Freezing one spin at a time: a lower bound for an 11-site piece of the triangular lattice in the attractive Hubbard model

The sites, with one orbital each, lie on a triangular grid:

   1       2
 3   4   5   6
   7       8
 9  10      11

The 15 nearest-neighbour bonds are 3–4–5–6, 9–10, 1–3, 1–4, 2–5, 2–6, 3–7, 4–7, 5–8, 6–8, 7–9, 7–10 and 8–11. The Hamiltonian is H = −t Σ hᵢⱼ + U Σ nᵢ↑nᵢ↓, where hᵢⱼ = Σσ (c†ᵢσ cⱼσ + h.c.) hops along a bond. Here t = 1 and U = −2, so energies are in units of t.

We bound E₀, the lowest energy of this finite lattice model with 10 electrons, from below using only 11×11 matrices.

Bounds are rounded outwards (lower ones down, upper ones up), unless marked “about”. Gaps and percentages come from the printed numbers.

The one-electron levels are −3.072, −2.530, −1.511, −0.728, 0.375, 0.557, 0.651, 1, 1.406, 1.728 and 2.124, so 10 free electrons close a shell below a gap of 0.182. Minimizing the one-body part and the interaction separately gives about −24.93. From above, the best determinant found gives −20.067 and a Lanczos vector of spin 0 over 213,444 determinants gives E₀ ≤ −20.581, a correlation energy of 0.514.

Every multiplet has a state with five electrons of each spin. Write H = H↑ + H↓, where H↑ has the up spins' one-body terms and half of the interaction. The down electrons don't move in H↑ (a Falicov–Kimball model), so its minimum is found by freezing them on five sites, lowering those by 1, and filling the lowest five levels. H↓ has the same minimum. There are 462 patterns, in 336 symmetry classes, and all were bounded in interval arithmetic in 0.01 s. These are the lowest eight and the highest two. A bond is cut if just one of its ends holds a frozen electron.

frozen on | equivalent patterns | bonds cut | moving electrons there | energy ≥
{2, 4, 8, 9, 11} | 2 | 10 | 3.41 | −10.4765
{2, 5, 8, 9, 11} | 2 | 6 | 3.30 | −10.4606
{2, 3, 8, 9, 11} | 2 | 9 | 3.39 | −10.4506
{2, 4, 7, 8, 11} | 1 | 10 | 3.35 | −10.4451
{2, 4, 5, 8, 11} | 1 | 6 | 3.21 | −10.4370
{2, 5, 7, 8, 11} | 1 | 8 | 3.25 | −10.4348
{1, 2, 7, 8, 9} | 2 | 11 | 3.42 | −10.4321
{1, 2, 7, 8, 11} | 1 | 10 | 3.36 | −10.4294
{4, 6, 7, 9, 10} | 1 | 7 | not unique | −9.7117
{3, 6, 7, 9, 10} | 1 | 6 | not unique | −9.6782

With {2, 4, 8, 9, 11} frozen, the filled levels are −3.497, −2.964, −2.011, −1.648 and −0.356, and the next is 0.127. Before rounding, the filled levels add up to the table's first energy, so E₀ ≥ 2×(−10.4765) = −20.9530. That closes 91% of the distance from −24.93 to the upper bound and leaves 72% of the correlation energy.

Nothing yet makes the frozen and the moving electrons share one density, as the two spins do at Sᶻ = 0 in any multiplet. Adding Σ wᵢ(nᵢ↑ − nᵢ↓) to H↑ and subtracting it from H↓ leaves H unchanged, and keeps the halves mirror images. A moving electron now pays wᵢ and a frozen one −wᵢ. The table gives mean densities per spin and site for the pattern above, each rounded on its own, and tuned values of w, with w₁ = 0.

equivalent sites | frozen | moving | trial state | w
1 | 0 | 0.21 | 0.47 | 0
2 | 1 | 0.82 | 0.66 | −0.07
3 | 0 | 0.25 | 0.34 | 0.06
4 | 1 | 0.49 | 0.44 | 0.03
5 | 0 | 0.32 | 0.44 | 0.03
6 | 0 | 0.27 | 0.32 | 0.07
7 | 0 | 0.28 | 0.37 | 0.03
8 | 1 | 0.66 | 0.50 | −0.04
9, 10 | 1/2 | 0.40 | 0.37 | 0.03
11 | 1 | 0.90 | 0.72 | −0.19

lowest patterns now | bonds cut | filled levels' sum ≥ | Σw over the pattern | energy ≥
{1, 4, 7, 8, 9} | 9 | −10.3570 | 0.05 | −10.4070
{1, 4, 6, 9, 11} | 10 | −10.4668 | −0.06 | −10.4068
{1, 6, 7, 9, 11} | 10 | −10.4658 | −0.06 | −10.4058
{3, 4, 5, 6, 11} | 9 | −10.4058 | 0 | −10.4058
{1, 2, 4, 8, 9} | 11 | −10.4557 | −0.05 | −10.4057
{2, 4, 8, 9, 11} | 10 | −10.6441 | −0.24 | −10.4041

So E₀ ≥ 2×(−10.4070) = −20.8140, and the gap shrinks by 37%, to 45% of the correlation energy. For other U and electron numbers N the same steps give:

U | N | a lowest pattern at w = 0 | bonds cut | E₀ ≥ | with tuned w | E₀ ≤ (determinant)
−4 | 10 | {2, 4, 8, 9, 11} | 10 | −28.273 | −28.088 | −26.030
0.5 | 10 | {3, 6, 7, 9, 10} | 6 | −14.028 | −13.894 | −13.767
2 | 10 | {1, 3, 6, 7, 9} | 8 | −11.760 | −11.596 | −10.511
4 | 10 | {3, 5, 6, 9, 11} | 11 | −9.761 | −9.579 | −7.433
8 | 10 | {1, 6, 7, 9, 11} | 10 | −7.559 | −7.346 | −4.739
16 | 10 | {3, 6, 9, 10, 11} | 9 | −5.964 | −5.590 | −3.316
−2 | 4 | {5, 7} | 8 | −12.645 | −12.377 | −12.132
−2 | 6 | {4, 5, 9} | 8 | −16.662 | −16.519 | −16.076
−2 | 8 | {2, 4, 8, 9} | 11 | −19.536 | −19.450 | −18.754
−2 | 12 | {1, 2, 7, 8, 9, 11} | 10 | −22.266 | −21.962 | −21.196
−2 | 14 | {1, 2, 3, 4, 8, 9, 11} | 9 | −23.086 | −22.835 | −22.087
−2 | 16 | {1, 2, 3, 4, 8, 9, 10, 11} | 9 | −23.757 | −23.440 | −22.802